The Neumann gap of an undecomino

· · · A · · ·
B · C D E F G
H I J · K · ·

With ∂ψ/∂n = 0 on the boundary of these 11 unit squares, the continuum −∇² has λ₁ = 0. Bound λ₂. Refine the bounds with high-order elements.

Bounds are rounded outwards (lower ones down, upper ones up). Widths come from the printed bounds.

Let m be the mean of ψ on a square. Over adjacent pairs, Σ(m − m′)² ≤ ∫|∇ψ|², and the variance within the squares is at most ∫|∇ψ|²/π². Adding the variances between and within them gives 1/λ₂ ≤ 1/a + 1/π², where a is the gap of the squares' graph Laplacian.

The graph is a tree. Join every pair of squares by its path. By Cauchy–Schwarz, 11/a is at most the largest total length of the paths through one link.

link | smaller side | sizes | each side's summed distances to it | total length
CD | BCHIJ | 5, 6 | 10, 9 | 5×6 + 6×10 + 5×9 = 135
CJ | BHIJ | 4, 7 | 6, 15 | 4×7 + 7×6 + 4×15 = 130
DE | EFGK | 4, 7 | 4, 16 | 4×7 + 7×4 + 4×16 = 120
IJ | BHI | 3, 8 | 3, 22 | 3×8 + 8×3 + 3×22 = 114
HI | BH | 2, 9 | 1, 30 | 2×9 + 9×1 + 2×30 = 87
EF | FG | 2, 9 | 1, 24 | 2×9 + 9×1 + 2×24 = 75
BH | B | 1, 10 | 0, 39 | 10 + 39 = 49
FG | G | 1, 10 | 0, 33 | 10 + 33 = 43
EK | K | 1, 10 | 0, 26 | 10 + 26 = 36
AD | A | 1, 10 | 0, 23 | 10 + 23 = 33

So a ≥ 11/135 and λ₂ ≥ 0.0808. The Laplacian has the diagonal (1, 1, 2, 3, 3, 2, 1, 2, 2, 2, 1). With 0.108 taken off it, the pivots are 0.892, 0.892, 1.89, 1.24, 2.09, 1.41, 0.184, 0.771, 0.595, −0.772, 0.0020. Only J's is negative, so a > 0.108 and λ₂ ≥ 0.106. From above, try a bilinear ψ with these corner values:

  ·   ·   ·  −5  −4   ·   ·   ·
 24  24   4  −2  −7 −16 −20 −22
 23  21  10   3 −10 −15 −20 −22
 22  19  13   9 −14 −13   ·   ·

Summed from A to K, ∫|∇ψ|² = (60 + 34 + 436 + 556 + 316 + 124 + 24 + 52 + 460 + 312 + 66)/6 = 1220/3, ∫ψ² = (750 + 19060 + 724 + 838 + 5338 + 11404 + 15888 + 16282 + 9154 + 2910 + 6108)/36 = 22114/9 and ∫ψ = 1/4. Without its mean, ψ gives λ₂ ≤ 0.166. On triangles of diameter h, Crouzeix–Raviart elements with Liu's correction, and conforming linear ones, give these lower and upper bounds:

h | edges | lower | upper | width/upper | time
1 | 78 | 0.124 | 0.170 | 27% | 5 ms
1/2 | 288 | 0.135 | 0.154 | 12% | 9 ms
1/4 | 1104 | 0.1403 | 0.1478 | 5.1% | 20 ms
1/8 | 4320 | 0.1425 | 0.1455 | 2.1% | 0.1 s (also bounding λ₃ to λ₆)

The finest mesh also proves λ₃ ≥ ρ = 0.473. For a normalized trial state u of energy Λ < ρ and a field σ with div σ = −Λu and σ·n = 0 on the walls, let η² = ∫|σ − ∇u|². Lehmann–Goerisch gives 1/λ₂ ≤ 1/Λ + ρη²/(Λ²(ρ − Λ)).

degree | triangles | η² | lower | upper Λ | width/upper | time
2 | 44 | 0.0060 | 0.1399 | 0.1482 | 5.6% | 9 ms
3 | 212, graded | 7.2×10⁻⁵ | 0.14388 | 0.14399 | 0.076% | 20 ms
4 | 380, graded | 2.04×10⁻⁶ | 0.1439332 | 0.1439362 | 0.0021% | 60 ms